Ground-state bootstrap of a triangle of double wells

On the whole of ℝ³, with ħ = 1, H = ½(p_x² + p_y² + p_z²) + V and
  V = −(x² + y² + z²) + (x⁴ + y⁴ + z⁴) + [(x − y)² + (y − z)²] + 3x²z² − 0.5x².
Bound the ground energy E₀ on both sides.

Bounds, including derived ones, are rounded outwards (lower ones down, upper ones up). Widths, growth factors and percentages come from the printed numbers, and keep two significant digits.

Expanded, V = x⁴ + 3x²z² + y⁴ + z⁴ − 0.5x² − 2xy + y² − 2yz. The ground state is invariant under (x, y, z) → (−x, −y, −z). The partial derivatives of V are
  V_x = 4x³ + 6xz² − x − 2y
  V_y = 4y³ − 2x + 2y − 2z
  V_z = 6x²z + 4z³ − 2y
Stationarity, ⟨[H, O]⟩ = 0, gives
  O = xp_x: ⟨p_x²⟩ = 4⟨x⁴⟩ + 6⟨x²z²⟩ − ⟨x²⟩ − 2⟨xy⟩
  O = yp_y: ⟨p_y²⟩ = 4⟨y⁴⟩ − 2⟨xy⟩ + 2⟨y²⟩ − 2⟨yz⟩
  O = zp_z: ⟨p_z²⟩ = 6⟨x²z²⟩ + 4⟨z⁴⟩ − 2⟨yz⟩
  O = xp_y − yp_x: −4⟨x³y⟩ + 4⟨xy³⟩ − 6⟨xyz²⟩ − 2⟨x²⟩ + 3⟨xy⟩ − 2⟨xz⟩ + 2⟨y²⟩ = 0
  O = xp_z − zp_x: 2⟨x³z⟩ − 2⟨xz³⟩ − 2⟨xy⟩ + ⟨xz⟩ + 2⟨yz⟩ = 0
So E₀ = ⟨ε⟩, with ε = 3x⁴ + 9x²z² + 3y⁴ + 3z⁴ − x² − 4xy + 2y² − 4yz.

Every state has ⟨O†O⟩ ≥ 0, and the ground state also has ⟨O†[H, O]⟩ ≥ 0, as O cannot lower its energy. For O = ∂_x + W, with a polynomial W, these are ⟨P⟩ ≥ 0 and ⟨N⟩ ≥ 0, where
  P = xV_x + W² − W_x, N = ½V_xx − 2WV_x + 0.5|∇W|², and likewise in the other variables.

From below:
  O = ∂_x + 1.4x − 0.7y − 0.1z: P₁ = 4x⁴ + 6x²z² + 0.96x² − 3.96xy − 0.28xz + 0.49y² + 0.14yz + 0.01z² − 1.4
  O = ∂_y − 0.7x + 1.7y − 0.6z: P₂ = 4y⁴ + 0.49x² − 4.38xy + 0.84xz + 4.89y² − 4.04yz + 0.36z² − 1.7
  O = ∂_z − 0.1x − 0.6y + 1.7z: P₃ = 6x²z² + 4z⁴ + 0.01x² + 0.12xy − 0.34xz + 0.36y² − 4.04yz + 2.89z² − 1.7
  ε − 0.5P₁ − 0.5P₂ − 0.5P₃ = x⁴ + 3x²z² + y⁴ + z⁴ − 1.73x² + 0.11xy − 0.11xz − 0.87y² − 0.03yz − 1.63z² + 2.4
This equals 1.37 + vᵀGv, where the positive pivots of G's Gaussian elimination show that it is a sum of squares:
  v = (z², yz, y², xz, xy, x², 1), G = [1, 0, −0.09, 0, −0.058, 0.92, −0.815; 0, 0.18, 0, 0.058, −0.012, 0.01, −0.015; −0.09, 0, 1, 0.012, 0, −0.04, −0.435; 0, 0.058, 0.012, 1.16, −0.01, 0, −0.055; −0.058, −0.012, 0, −0.01, 0.08, 0, 0.055; 0.92, 0.01, −0.04, 0, 0, 1, −0.865; −0.815, −0.015, −0.435, −0.055, 0.055, −0.865, 1.03], pivots ≈ 1.0, 0.18, 0.99, 1.1, 0.076, 0.11, 0.021
Hence E₀ ≥ 1.37.

From above:
  O = ∂_x + 3x − 0.1y − 0.1z: N₄ = −24x⁴ + 0.8x³y + 0.8x³z − 36x²z² + 1.2xyz² + 1.2xz³ + 12x² + 11.8xy − 0.2xz − 0.4y² − 0.4yz + 3z² + 4.01
  O = ∂_y − 0.1x + 3y − 0.1z: N₅ = 0.8xy³ − 24y⁴ + 0.8y³z − 0.4x² + 12.4xy − 0.8xz − 6y² + 12.4yz − 0.4z² + 5.51
  O = ∂_z − 0.1x − 0.1y + 3z: N₆ = 1.2x³z + 1.2x²yz − 36x²z² + 0.8xz³ + 0.8yz³ − 24z⁴ + 3x² − 0.4xy − 0.4y² + 12yz + 6z² + 4.51
  −ε − 0.15N₄ − 0.17N₅ − 0.16N₆ = 0.6x⁴ − 0.12x³y − 0.312x³z − 0.192x²yz + 2.16x²z² − 0.136xy³ − 0.18xyz² − 0.308xz³ + 1.08y⁴ − 0.136y³z − 0.128yz³ + 0.84z⁴ − 1.212x² + 0.186xy + 0.166xz − 0.856y² + 0.032yz − 1.342z² − 2.2598
This equals −3.1 + vᵀGv:
  v = (z², yz, y², xz, xy, x², 1), G = [0.84, −0.064, −0.07, −0.154, −0.052, 0.67, −0.671; −0.064, 0.14, −0.068, −0.038, −0.005, 0.01, 0.016; −0.07, −0.068, 1.08, 0.005, −0.068, −0.02, −0.428; −0.154, −0.038, 0.005, 0.82, −0.106, −0.156, 0.083; −0.052, −0.005, −0.068, −0.106, 0.04, −0.06, 0.093; 0.67, 0.01, −0.02, −0.156, −0.06, 0.6, −0.606; −0.671, 0.016, −0.428, 0.083, 0.093, −0.606, 0.8402], pivots ≈ 0.84, 0.14, 1.0, 0.77, 0.011, 0.023, 0.024
Hence E₀ ≤ 3.1.

Give weight 1 to x, y and z and weight 2 to each momentum. Both conditions, for all O up to a total weight, and stationarity, for products of two such O, form a semidefinite program in the moments. Its least and greatest ⟨H⟩ bound E₀, and its duals are checked exactly. The width between the bounds is relative to the zero-point energy, E₀ − min V ≈ 2.78.

constraints | free moments | lower | upper | width | seconds
⟨V⟩ with position moments only | 21 | −0.5804 | none | — | 0.02
weight 2, without ⟨O†[H, O]⟩ ≥ 0 | 18 | 1.51 | none | — | 0.03
weight 2 (13 operators) | 18 | 1.51 | 2.98 | 0.53 | 0.04
weight 3 (32 operators) | 52 | 2.1880 | 2.30 | 0.040 | 0.2
weight 4 (71 operators) | 109 | 2.196356 | 2.1984 | 7.4×10⁻⁴ | 2
weight 5 (140 operators) | 225 | 2.19642037 | 2.1964259 | 2.0×10⁻⁶ | 39

Trial states give E₀ ≤ 2.35 (Hartree product) and E₀ ≤ 2.19642060 (24 oscillator states a variable). The bootstrap's upper bound passes the first at weight 3.

With constraints left out at weight 4, each bound's distance from the opposite end of the best interval, [2.19642037, 2.19642060], grows by the factor in brackets:

restriction | lower | upper
momenta appear in no product | 2.177 (×300) | 2.85 (×330)
no O above weight 2 mixes variables | 2.172 (×380) | 2.31 (×57)
no O above weight 2 mixes three variables | 2.196332 (×1.4) | 2.1991 (×1.4)
⟨O†O⟩ only without momenta | 1.89 (×4700) | 2.32 (×62)
no O of weight 4 acts on y | 2.1943 (×33) | 2.224 (×14)

The same constraints bound other means. The further columns are uncertified.

mean of | certified at weight 4 | a loose optimum at weight 2, without ⟨O†[H, O]⟩ ≥ 0 | Hartree product state
x² | [0.3009, 0.3026] | 0.4767 | 0.27
y² | [0.27380, 0.27455] | 0.43 | 0.23
z² | [0.26177, 0.26271] | 0.35 | 0.24
xy | [0.0803, 0.0814] | 0.22 | 0 within 10⁻⁴
yz | [0.06712, 0.06789] | 0.16 | 0 within 10⁻⁴
xz | [0.0228, 0.0240] | 0.094 | 0 within 10⁻⁴
x⁴ | [0.2442, 0.2457] | 0.3852 | 0.20
p_x² | [0.9327, 0.9344] | 0.68 | 0.93

The loose optimum has ⟨x⁴⟩/⟨x²⟩² = 1.70, while the true ratio is in [2.666, 2.714]. The covariance of x and y is in [0.0803, 0.0814], so they are correlated. A Gaussian with variances 0.26, 0.23 and 0.24 gives E₀ ≤ 2.367, above the best upper bound by 6.1% of the zero-point energy.